The lowest energy per electron in the attractive Hubbard model on a chain with four-rings and four sites per cell

Spin-½ electrons move on an infinite one-dimensional lattice with sites A, B, C and D in each cell. Each cell's bonds, with the far end's cell offset in brackets, are of four types:
  α: A–B
  β: B–D
  γ: C–D
  δ: A–B(1), B–A(1)
Coordination numbers are 3 for A, 4 for B, 1 for C, and 2 for D.

  H = −Σ_bonds t T_ij + Σ_sites U d_i,

with T_ij = Σ_σ (c†_iσ c_jσ + h.c.), n_i = n_i↑ + n_i↓ and d_i = n_i↑ n_i↓. Here t = 1 and U = −3. What is the least x = x_c for which H + xN ≥ 0 at every electron number N? Then −x_c is the infimum of the energy per electron.

Bounds are rounded outwards (lower ones down, upper ones up), and Lanczos's values of Δ up; a tiny safety margin can shift even round values. Percentages come from the printed bounds.

A lower bound on x_c. A pair of energy Δ shows that x_c ≥ −Δ/2. At wave number k the one-electron levels solve ε⁴ − (5 + 4 cos k + 2 cos 2k)ε² + 3 + 4 cos k + 2 cos 2k = 0. Apply c†_A↑ c†_A↓ + c†_B↑ c†_B↓, summed over the cells R with phase exp(ikR) at k = 0, to the empty lattice. Lanczos's recursion from this state has the diagonal elements −3, 0, −9/191, ≈0.048689, ≈−0.0037646 and squared couplings 13, 191/13, ≈9.9442, ≈9.4100. Numbers marked ≈ are rounded from exact fractions, which the later steps use. Two vectors give Δ = −1.5 − √(2.25 + 13) ≤ −5.4051, and further ones −6.2957, −6.5692 and −6.6582.
A larger basis has every configuration, up to translation, that H reaches in a few steps from a pair within one site. With 144 of them, the lowest Δ is about −6.716 at k = 0, −6.603 at π/6, −6.280 at π/3, −5.805 at π/2, −5.384 at 2π/3, −5.414 at 5π/6 and −5.480 at π. At k = 0 the proved bounds are:
steps | configurations | x_c is at least
1 | 14 | 2.7245
2 | 30 | 3.1556
3 | 52 | 3.2901
4 | 80 | 3.3362
6 | 144 | 3.3581
9 | 240 | 3.3619
12 | 336 | 3.3622
One electron at k = 0 has energy at most −3.1795, so x_c ≥ 3.1795, which is no better.

An upper bound. Spread the terms of one cell of H + xN over equivalent places in a cluster operator h, or in several (I, II, …). The whole is then a positive sum of symmetric copies of these, so if the empty state is lowest in each, it is an exact ground state. The table has the least x for which this was proved, with each type of term's total shared equally and with the shares optimized. In equal sharing, each of several clusters counts once for every symmetric copy that it has per cell. Sites are named by position, so B1 is site B of cell 1.
row | sites | bonds | equal weights | optimized | excess over 3.3622 | seconds
(a) | A0 B0; B0 D0; C0 D0; A0 B1 | 1α; 1β; 1γ; 1δ | 4.295 | 3.986 | 19% | <0.1
(b) | A0 B0 D0; B0 C0 D0; A0 B0 A1 | 1α 1β; 1β 1γ; 1α 1δ | 5.464 | 3.794 | 13% | 0.2
(c) | B0 C0 D0; A0 B0 B1 | 1β 1γ; 1α 1δ | 4.233 | 3.783 | 13% | <0.1
(d) | A0 B0 C0 D0; A0 B0 A1 B1 | 1α 1β 1γ; 2α 2δ | 4.502 | 3.685 | 9.6% | <0.1
(e) | A0 B0 C0 D0; A0 B1 C1 D1 | 1α 1β 1γ; 1β 1γ 1δ | 3.957 | 3.957 | 18% | <0.1
(f) | A0 B0 C0 D0 A1 | 1α 1β 1γ 1δ | 3.999 | 3.772 | 12% | <0.1
(g) | A0 B0 C0 D0 A1 B1 | 2α 1β 1γ 2δ | 3.701 | 3.665 | 9.0% | 0.2
(h) | A0 A1 B1 C1 D1 A2 | 1α 1β 1γ 2δ | 3.663 | 3.663 | 8.9% | 0.1
(i) | A0 B0 C0 D0 A1 B1 D1 | 2α 2β 1γ 2δ | 3.660 | 3.659 | 8.8% | 0.9
(j) | A0 B0 A1 B1 C1 D1 A2 | 2α 1β 1γ 3δ | 3.815 | 3.583 | 6.6% | 1

Row (a), with sites numbered from 1 as listed, has bonds α 12 in I, β 12 in II, γ 12 in III and δ 12 in IV. At x = 3.99, take
  h on I = −T_12 − 0.696 d_1 − 1.313 d_2 + 1.178 n_1 + 1.393 n_2.
  h on II = −T_12 + 0.027 d_1 − 3.02 d_2 + 0.269 n_1 + 3.737 n_2.
  h on III = −T_12 − 3 d_1 + 0.02 d_2 + 3.99 n_1 + 0.253 n_2.
  h on IV = −2 T_12 − 2.304 d_1 − 1.714 d_2 + 2.812 n_1 + 2.328 n_2.
With 1, 2, … electrons the lowest levels are all positive: about 0.28, 0.003, 1.83, 3.13 on I; 0.001, 0.002, 3.49, 5.02 on II; 0.002, 0.005, 3.81, 5.51 on III; 0.56, 0.004, 3.70, 6.26 on IV. So x_c ≤ 3.99. The table's 3.986 has a separate certificate, not shown, with less rounded coefficients.

Row (b) has bonds α 12, β 23 in I, β 13, γ 23 in II and α 12, δ 23 in III. At x = 3.8, take
  h on I = −0.353 T_23 + 0.012 d_2 − 1.034 d_3 + 0.001 n_1 + 0.102 n_2 + 1.249 n_3.
  h on II = −0.647 T_13 − T_23 + 0.023 d_1 − 3 d_2 − 1.966 d_3 + 0.185 n_1 + 3.8 n_2 + 2.551 n_3.
  h on III = −T_12 − 2 T_23 − 0.242 d_1 − 2.758 d_3 − 3.035 d_2 + 0.888 n_1 + 2.911 n_3 + 3.513 n_2.
The levels are all positive: about 0.001, 0.002, 0.004, 0.006, 1.16, 1.68 on I; 0.002, 0.004, 1.89, 2.81, 6.31, 8.13 on II; 0.30, 0.006, 1.10, 1.85, 5.98, 8.59 on III. So x_c ≤ 3.8. The table's 3.794 has a separate certificate.

Row (d) has bonds α 12, β 24, γ 34 in I and α 12 34, δ 14 23 in II. At x = 3.69, take
  h on I = −T_24 − T_34 + 0.041 d_2 − 3 d_3 − 3 d_4 + 0.002 n_1 + 0.295 n_2 + 3.69 n_3 + 3.69 n_4.
  h on II = −(T_12 + T_34)/2 − 2(T_14 + T_23)/2 − 3(d_1 + d_3)/2 − 3.041(d_2 + d_4)/2 + 3.688(n_1 + n_3)/2 + 3.395(n_2 + n_4)/2.
The levels are all positive: about 0.002, 0.004, 0.006, 0.008, 2.58, 3.68, 7.37, 9.40 on I; 0.27, 0.003, 0.92, 1.24, 2.95, 4.07, 6.36, 8.13 on II. So x_c ≤ 3.69. The table's 3.685 has a separate certificate.

Row (j) is best, and equal weights reach only 3.66. Result: 3.3622 ≤ x_c ≤ 3.583. So no larger complex can lie more than 0.2208 per electron below the best of the trial states. The upper bound comes from row (j), by a separate certificate that is not shown.